Casimir inequalities for the spin-(3/2, 1, 1, 1, 1) Heisenberg chain of corner-sharing hexagons

Each cell n ∈ ℤ has spins aₙ, bₙ, cₙ, dₙ and fₙ of lengths 3/2, 1, 1, 1 and 1 (ħ = 1), and

H = Σₙ [−2 (aₙ·bₙ + aₙ·cₙ + dₙ·aₙ₊₁ + fₙ·aₙ₊₁) + bₙ·dₙ + cₙ·fₙ].

Bound the ground-state energy per cell, e, in exact rationals by adding angular momenta.

Bounds and percentage ranges are rounded outwards (lower ends down, upper ends up). The gap and percentages come from the printed bounds.

Averaged over n, let x = ⟨aₙ·bₙ + aₙ·cₙ + dₙ·aₙ₊₁ + fₙ·aₙ₊₁⟩/4 and y = ⟨bₙ·dₙ + cₙ·fₙ⟩/2, so that e = −8x + 2y. A block here is two groups of spins, with one coupling inside each and one between them. The pairs in a group of total length A add up to [A(A + 1) − Σs(s + 1)]/2, and groups of lengths A ≥ B have a scalar product in [−B(A + 1), AB]. A block's lowest level, averaged over its images under the lattice's symmetries, is a linear inequality on the means, and a linear program combines these.

Single bonds give x ≤ 3/2 and y ≥ −2, so e ≥ −12 − 4 = −16. Such blocks of three, four, five or six gain nothing in x and y alone.

All two-group blocks of up to six among seven consecutive spins (ordered a₁, b₁, c₁, d₁, f₁, a₂, …), with 12 unknowns, stay at −16.

From above, take products of blocks in which two groups at full length are coupled to their least total spin. The projection theorem gives the moments, and a bond between blocks has their product. Periods of 1 and 2 cells were searched.
- Single spins, repeated every two cells: point a₁, b₁, c₁, d₂, f₂ up and d₁, f₁, a₂, b₂, c₂ down. Then x = 3/2 and y = −1, so e ≤ −14.
- Pairs: nothing lower was found.
- Up to five spins: nothing lower was found.

Numerically, weighted clusters of 8 spins certify e ≥ −14.630 (0.1 s for the best cluster tried), and a matrix-product state of bond dimension 32 certifies e ≤ −14.437 (1 s). The gap between the rational bounds −16 and −14 is 2.00, about 14% of |e| ≈ 14.437. By the numerical bounds, the rational lower bound's own error is 68 to 79% of that gap.

The matrix-product state has x = 1.4697 and y = −1.3402 (uncertified). Its excess over −16 is the sum of each inequality's slack times its multiplier:

inequality | slack | multiplier | product
x ≤ 3/2 | 0.0303 | 8 | 0.2424
y ≥ −2 | 0.6598 | 2 | 1.3196

These products, from the rounded means, add up to 1.5620.